Limits on short-range order in an alloy on the trillium lattice

The infinite trillium lattice has sites (2,1,−1), (0,0,0), (−1,2,1), (1,−1,2), repeated with periods (4,0,0), (0,4,0) and (0,0,4), with metric R² = x² + y² + z². A fraction θ of the sites hold solute atoms (n = 1), and the rest host atoms (n = 0). Each symmetry class of pairs has a mean P = ⟨nᵢnⱼ⟩ and a Warren–Cowley parameter α = (P − θ²)/(θ − θ²).

class | R² | example | pairs per site
1 | 6 | (2,1,−1) to (0,0,0) | 3
2 | 14 | (0,0,0) to (3,2,1) | 6
3 | 16 | (0,0,0) to (4,0,0) | 3

Bound α₃ from both sides, over all arrangements with (θ, α₁, α₂) = (1/2, 0.3, 0.3), (1/2, 0.25, 0.15), (1/3, 0.5, 0.05), (1/4, −0.25, 0.1) or (2/5, −0.3, 0.05).

An inequality that holds in every state of a small cluster can be averaged over all the cluster's symmetry images. That makes it a linear constraint on the moments (θ, P₁, P₂, P₃) in any configuration, periodic or not. Below, a, b, c, … are the values on a cluster's sites, in order, and brackets give the classes of their pairs. Coexisting domains of periodic structures attain any weighted mean of their moments.

For (1/2, 0.3, 0.3), P = (1 + α)/4.
On the equilateral triangle a (−2,1,−1), b (0,0,0), c (−1,2,1) [all pairs in class 1], the integer N = a+b+c has ⟨N⟩ = 3θ and ⟨N²⟩ = 3θ + 6P₁, so (N−1)(N−2) ≥ 0 gives L₁ = 1 − 3θ + 3P₁ ≥ 0.
P₁ = (3θ + L₁ − 1)/3 ≥ 1/6, so α₁ ≥ −1/3. Let I be solute atoms only where z ≡ 0 mod 2 (4-site cell, space group C222₁), with moments (1/2, 1/6, 1/6, 1/2). Pure I attains it.
On (2,1,−1), (0,0,0) [in class 1], L₂ = ⟨b(1−a)⟩ = θ − P₁ ≥ 0.
P₁ = θ − L₂ ≤ 1/2, so α₁ ≤ 1. Let II be the pure host, with moments (0, 0, 0, 0). Let III be the pure solute, with moments (1, 1, 1, 1). The mixture (1/2) II + (1/2) III attains it.

Now fix α₁ = 0.3, so that P₁ = 13/40.
On the equilateral triangle a (1,3,−2), b (0,0,0), c (3,2,1) [all pairs in class 2], (a+b+c−1)(a+b+c−2) ≥ 0 gives L₃ = 1 − 3θ + 3P₂ ≥ 0.
P₂ = (3θ + L₃ − 1)/3 ≥ 1/6, so α₂ ≥ −1/3. Let IV be solute atoms only where y + z ≡ 0, 3, 5 mod 8 (8-site cell, space group P222₁), with moments (1/2, 1/3, 1/6, 1/6). The mixture (1/20) I + (19/20) IV attains it.
On (0,0,0), (3,2,1), (1,3,2) [bc in class 1; ab, ac in 2], (b+c−a)(b+c−a−1) ≥ 0 gives L₄ = θ + P₁ − 2P₂ ≥ 0.
P₂ = (θ + P₁ − L₄)/2 ≤ 33/80, so α₂ ≤ 13/20. Let V be solute atoms only where 2x + y + z ≡ 0, 1, 3 mod 8 (8-site cell, space group P4₃), with moments (1/2, 1/6, 1/3, 1/6). The mixture (19/80) II + (21/40) V + (19/80) III attains it.

Now fix α₂ = 0.3, so that P₁ = 13/40 and P₂ = 13/40.
On (2,1,−1), (0,0,0), (4,0,0) [ab, ac in 1; bc in 3], (b+c−a)(b+c−a−1) ≥ 0 gives L₅ = θ − 2P₁ + P₃ ≥ 0.
P₃ = 2P₁ + L₅ − θ ≥ 3/20, so α₃ ≥ −2/5. Let VI be solute atoms only where x − y + z ≡ 0, 2 mod 8 (8-site cell, space group R3), with moments (1/2, 1/4, 1/4, 0). The mixture (3/20) II + (7/10) VI + (3/20) III attains it.
On (0,0,0), (4,0,0) [in class 3], L₆ = ⟨b(1−a)⟩ = θ − P₃ ≥ 0.
P₃ = θ − L₆ ≤ 1/2, so α₃ ≤ 1. The mixture (19/80) II + (21/40) I + (19/80) III attains it. These bounds on α₃ span 70% of a lone pair's range, −1 to 1.

For (1/2, 0.25, 0.15), P = (1 + α)/4, so P₁ = 5/16 and P₂ = 23/80.
P₃ = 2P₁ + L₅ − θ ≥ 1/8, so α₃ ≥ −1/2. The mixture (1/10) II + (13/20) VI + (3/20) IV + (1/10) III attains it.
On (0,0,0), (4,0,0), (3,2,1) [bc in 1; ac in 2; ab in 3], (a−b+c)(a−b+c−1) ≥ 0 gives L₇ = θ − P₁ + P₂ − P₃ ≥ 0.
P₃ = θ − P₁ + P₂ − L₇ ≤ 19/40, so α₃ ≤ 9/10. Let VII be solute atoms only where z ≡ 0, 1, 2 mod 6 (12-site cell, space group C222₁), with moments (1/2, 5/18, 1/6, 7/18). The mixture (29/160) II + (33/80) I + (9/40) VII + (29/160) III attains it. These bounds on α₃ span 70% of a lone pair's range, −1 to 1.

For (1/3, 0.5, 0.05), P = (1 + 2α)/9, so P₁ = 2/9 and P₂ = 11/90.
P₃ = 2P₁ + L₅ − θ ≥ 1/9, so α₃ ≥ 0. The mixture (31/90) II + (2/45) VI + (3/5) IV + (1/90) III attains it.
On a (2,1,−1), b (0,0,0), c (−1,2,1), d (3,2,1), e (1,−1,2) [ab, ad, bc, be in 1; ac, ae, bd, ce, de in 2; cd in 3], N = a−b+c−d+e has ⟨N⟩ = θ and ⟨N²⟩ = 5θ − 8P₁ + 6P₂ − 2P₃, so N(N−1) ≥ 0 gives L₈ = 2θ − 4P₁ + 3P₂ − P₃ ≥ 0.
P₃ = 2θ − 4P₁ + 3P₂ − L₈ ≤ 13/90, so α₃ ≤ 3/20. The mixture (7/20) II + (1/10) VII + (8/15) IV + (1/60) III attains it. These bounds on α₃ span 10% of a lone pair's range, −1/2 to 1.

For (1/4, −0.25, 0.1), P = (1 + 3α)/16, so P₁ = 1/64 and P₂ = 13/160.
Trivially P₃ ≥ 0, so α₃ ≥ −1/3. Let VIII be solute atoms only where 2x + 2y + z ≡ 0, 1, 11 mod 12 (12-site cell, space group P3₂21), with moments (1/4, 0, 1/12, 0). Let IX be solute atoms only where 2x + 2y + z ≡ 0, 5, 7 mod 12 (12-site cell, space group P3₁21), with moments (1/4, 1/12, 0, 0). Let X be solute atoms only at (2,1,−5), (1,3,−2), (0,0,0), (0,12,0), (−5,−2,1), (3,2,1), (1,−9,2), (1,−1,2), (−2,1,3), with periods (4,0,4), (0,4,4), (8,8,−8) (24-site cell, space group P3₁21), with moments (3/8, 1/12, 1/6, 0). The mixture (13/240) II + (91/120) VIII + (19/240) IX + (13/120) X attains it.
On the sites of L₇, (b+c−a)(b+c−a−1) ≥ 0 gives L₉ = θ + P₁ − P₂ − P₃ ≥ 0.
P₃ = θ + P₁ − P₂ − L₉ ≤ 59/320, so α₃ ≤ 13/20. Let XI be solute atoms only where x ≡ 1 mod 4 (4-site cell, space group R32), with moments (1/4, 0, 0, 1/4). Let XII be solute atoms only where z ≡ 0 mod 3 (12-site cell, space group P4₁2₁2), with moments (1/3, 0, 1/9, 2/9). The mixture (39/160) II + (3/20) XI + (189/320) XII + (1/64) III attains it. These bounds on α₃ span 74% of a lone pair's range, −1/3 to 1.

For (2/5, −0.3, 0.05), P = (4 + 6α)/25, so P₁ = 11/125 and P₂ = 43/250.
On a (4,0,−4), b (3,−2,−3), c (3,2,−3), d (1,−1,−2), e (5,−1,−2), f (1,3,−2), g (2,1,−1), k (0,0,0), l (4,0,0), m (0,4,0), o (−1,2,1), p (3,2,1), r (1,3,2), add these lines, whose means follow the arrows:
  −3(a + b + c + d + e + f + k + l + m + o + p + r) − 6g → −42θ
  2(ab + ae + be + cg + dg + fg + gk + gl + gp + mo + mr + or) + ac + bd + cf + dk + el + fm + ko + lp + pr → 33P₁
  ad + ag + bg + bl + cd + ce + cl + dl + eg + fk + fo + fp + gm + go + gr + kp + kr + mp → 18P₂
  al + bc + cp + de + df + fr + kl + km + op → 9P₃
Over 2¹³ states the least sum is −10, so L₁₀ = 10 − 42θ + 33P₁ + 18P₂ + 9P₃ ≥ 0.
P₃ = (42θ + L₁₀ − 10 − 33P₁ − 18P₂)/9 ≥ 4/45, so α₃ ≥ −8/27. Let XIII be solute atoms only where z ≡ 0, 2 mod 5 (20-site cell, space group P4₃2₁2), with moments (2/5, 1/15, 2/15, 4/15). Let XIV be solute atoms only at (0,0,−4), (0,4,−4), (3,2,−3), (2,−3,−1), (2,1,−1), (0,0,0), (0,4,0), (4,4,0), (−1,−2,1), (7,2,1), (−3,−1,2), (5,−1,2), (−3,3,2), (1,7,2), (2,−3,3), (2,1,3), (2,5,3), (−1,2,5), (1,−1,6), (1,3,6), with periods (4,0,8), (4,8,−4), (−4,8,4) (48-site cell, space group P1), with moments (5/12, 1/12, 53/288, 25/144). Let XV be solute atoms only at (3,2,−3), (1,7,−2), (−4,0,0), (0,0,0), (0,4,0), (0,8,0), (1,−1,2), (1,3,2), (−6,1,3), (−2,1,3), (2,5,3), (−1,2,5), (3,2,5), (1,−1,6), with periods (4,−4,0), (0,4,8), (8,8,0) (32-site cell, space group C2), with moments (7/16, 5/48, 3/16, 7/32). The mixture (64/125) X + (47/575) XIII + (336/2875) XIV + (832/2875) XV only reaches −157/690.
P₃ = θ + P₁ − P₂ − L₉ ≤ 79/250, so α₃ ≤ 13/20. The mixture (3/500) II + (189/250) XII + (9/50) I + (29/500) III attains it. These bounds on α₃ span 57% of a lone pair's range, −2/3 to 1.

The searches whose results were kept took 1 s.